Cutting [7]dendralene into fragments: lower bounds in the Hubbard model

The molecule is C₁₄H₁₆, with the SMILES C=CC(=C)C(=C)C(=C)C(=C)C(=C)C=C. Its 14 carbons, numbered in that order, have one π orbital each, and the 13 bonds are 1–2–3–4, 5–6, 7–8, 9–10, 11–12, 13–14, 3–5, 5–7, 7–9, 9–11 and 11–13. The Hamiltonian is H = −Σ tᵢⱼhᵢⱼ + U Σ nᵢ↑nᵢ↓, where hᵢⱼ = Σσ (c†ᵢσ cⱼσ + h.c.) hops along a bond. The hopping tᵢⱼ is 0.9 on 2–3, 3–5, 5–7, 7–9, 9–11 and 11–13, and 1.1 on the other bonds, with U = 6.

We bound E₀, the lowest energy of this finite lattice model with 14 π electrons, using interacting pieces of at most six atoms.

Bounds are rounded outwards (lower ones down, upper ones up). Gaps and percentages come from the printed numbers.

From above, the best determinant found, which breaks spin symmetry with |n↑ − n↓| up to 0.93, gives −4.305 and a matrix-product state of bond dimension 200 gives E₀ ≤ −6.014, with a hopping energy of −10.9. For a lower bound, put xᵢ = nᵢ − 1 and qᵢ = xᵢ²/2. Since Σxᵢ = 0, the on-site terms equal 6Σqᵢ. If H is cut into pieces, E₀ is at least the sum of their lowest eigenvalues, each taken over all electron numbers N and spins S (Anderson's bound).

Start with the bonds. Each term is shared equally among those of the 13 pieces that contain it. Like pieces share a row.

piece | how many | N, S | energy ≥
−1.1h₁₂ + 6q₁ + 3q₂ | 2 | 2, 0 | −0.89683
−0.9h₂₃ + 3q₂ + 2q₃ | 2 | 2, 0 | −0.94147
−1.1h₃₄ + 2q₃ + 6q₄ | 5 | 2, 0 | −0.97322
−0.9h₃₅ + 2(q₃ + q₅) | 4 | 2, 0 | −1.05913

So E₀ ≥ −2×0.89683 − 2×0.94147 − 5×0.97322 − 4×1.05913 = −12.77922. The pieces' ground states disagree: ⟨q₃⟩ is 0.082 in {3, 4} but 0.129 in {3, 5} (the symmetry-averaged trial state has 0.070). Moving a little of a term to the piece where it contributes the higher energy raises the sum.

The next table tunes the shares, then adds a free-electron piece that spans the whole graph (its minimum is −Σ|one-electron levels|), and then lets overlapping pieces trade terms Sᵢ·Sⱼ, xᵢxⱼ and longer hops that cancel in the sum. A piece that lies inside a larger one is dropped.

pieces | how many | atoms in each | equal | tuned | free piece | trades | gap/hopping energy | seconds
bonds | 13 | 2 | −12.780 | −12.578 | −11.103 | −11.103 | 47% | 1.6
stars (an atom and its neighbours) | 7 | 3–4 | −7.807 | −6.205 | −6.205 | −6.204 | 1.7% | 1.6
connected triples | 17 | 3 | −8.962 | −7.278 | −7.278 | −7.266 | 11% | 2.1
connected sets of four | 25 | 4 | −8.772 | −6.205 | −6.205 | −6.176 | 1.5% | 16
bonds with all their neighbours | 6 | 5–6 | −7.277 | −6.076 | −6.076 | −6.062 | 0.44% | 16

For the bonds with all their neighbours, the three steps remove 95%, 0% and 1% of the equal shares' gap.

Here is a whole certificate on the bonds with all their neighbours, with the shares from the column “trades” rounded. One piece is left with no terms. Copies are images under the symmetry (1↔14, 2↔13, 3↔11, 4↔12, 5↔9, 6↔10). A piece's slack is its mean in the symmetry-averaged trial state less its bound.

piece | copies | N, S | energy ≥ | slack
−1.1h₁₂ − 0.65h₂₃ − 0.51h₃₄ − 0.29h₃₅ + 6q₁ + 5.95q₂ + 3.51q₃ + 3.21q₄ + 0.03q₅ + 0.19x₂x₃ + 0.28(x₂x₄ + x₃x₄) − 0.01x₂x₅ − 0.47x₃x₅ − 0.5x₄x₅ − 0.21S₂·S₃ − 0.16S₂·S₄ − 0.11S₂·S₅ − 0.36S₃·S₄ − 0.17S₃·S₅ + 0.01S₄·S₅ | 2 | 5, 3/2 | −0.953 | 0.008
−0.25h₂₃ − 0.59h₃₄ − 0.4h₃₅ − 0.58h₅₆ − 0.29h₅₇ + 0.05q₂ + 2.46q₃ + 2.79q₄ + 3.09q₅ + 3q₆ − 0.02q₇ − 0.19x₂x₃ − 0.28(x₂x₄ + x₃x₄) + 0.01x₂x₅ + 0.51x₃x₅ + 0.17x₃x₆ − 0.06x₃x₇ + 0.5x₄x₅ − 0.04x₅x₆ − 0.38x₅x₇ − 0.44x₆x₇ + 0.21S₂·S₃ + 0.16S₂·S₄ + 0.11(S₂·S₅ + S₃·S₅) + 0.36S₃·S₄ − 0.12(S₃·S₆ + S₆·S₇) − 0.03S₃·S₇ − 0.01S₄·S₅ + 0.05S₅·S₆ − 0.07S₅·S₇ | 2 | 5, 1/2 or 7, 1/2 | −1.280 | 0.013
−0.21h₃₅ − 0.52h₅₆ − 0.36h₅₇ − 0.55h₇₈ − 0.25h₇₉ + 0.03q₃ + 2.88q₅ + 3(q₆ + q₈) + 3.02q₇ − 0.04x₃x₅ − 0.17x₃x₆ + 0.06x₃x₇ + 0.04x₅x₆ + 0.6x₅x₇ + 0.34x₅x₈ + 0.44x₆x₇ − 0.22x₇x₉ − 0.34x₈x₉ + 0.06S₃·S₅ + 0.12(S₃·S₆ + S₆·S₇) + 0.03S₃·S₇ − 0.05S₅·S₆ + 0.1S₅·S₇ + 0.04S₅·S₈ − 0.03S₇·S₉ − 0.04S₈·S₉ | 2 | 6, 0 | −0.805 | 0.010

So E₀ ≥ −2×0.953 − 2×1.280 − 2×0.805 = −6.076. The slacks of all copies add up to 0.062, which is this certificate's gap, and 42% of that lies in the piece on {2, 3, 4, 5, 6, 7} and its image. The best entry in the table of all the cuts gives −6.062 ≤ E₀ ≤ −6.014.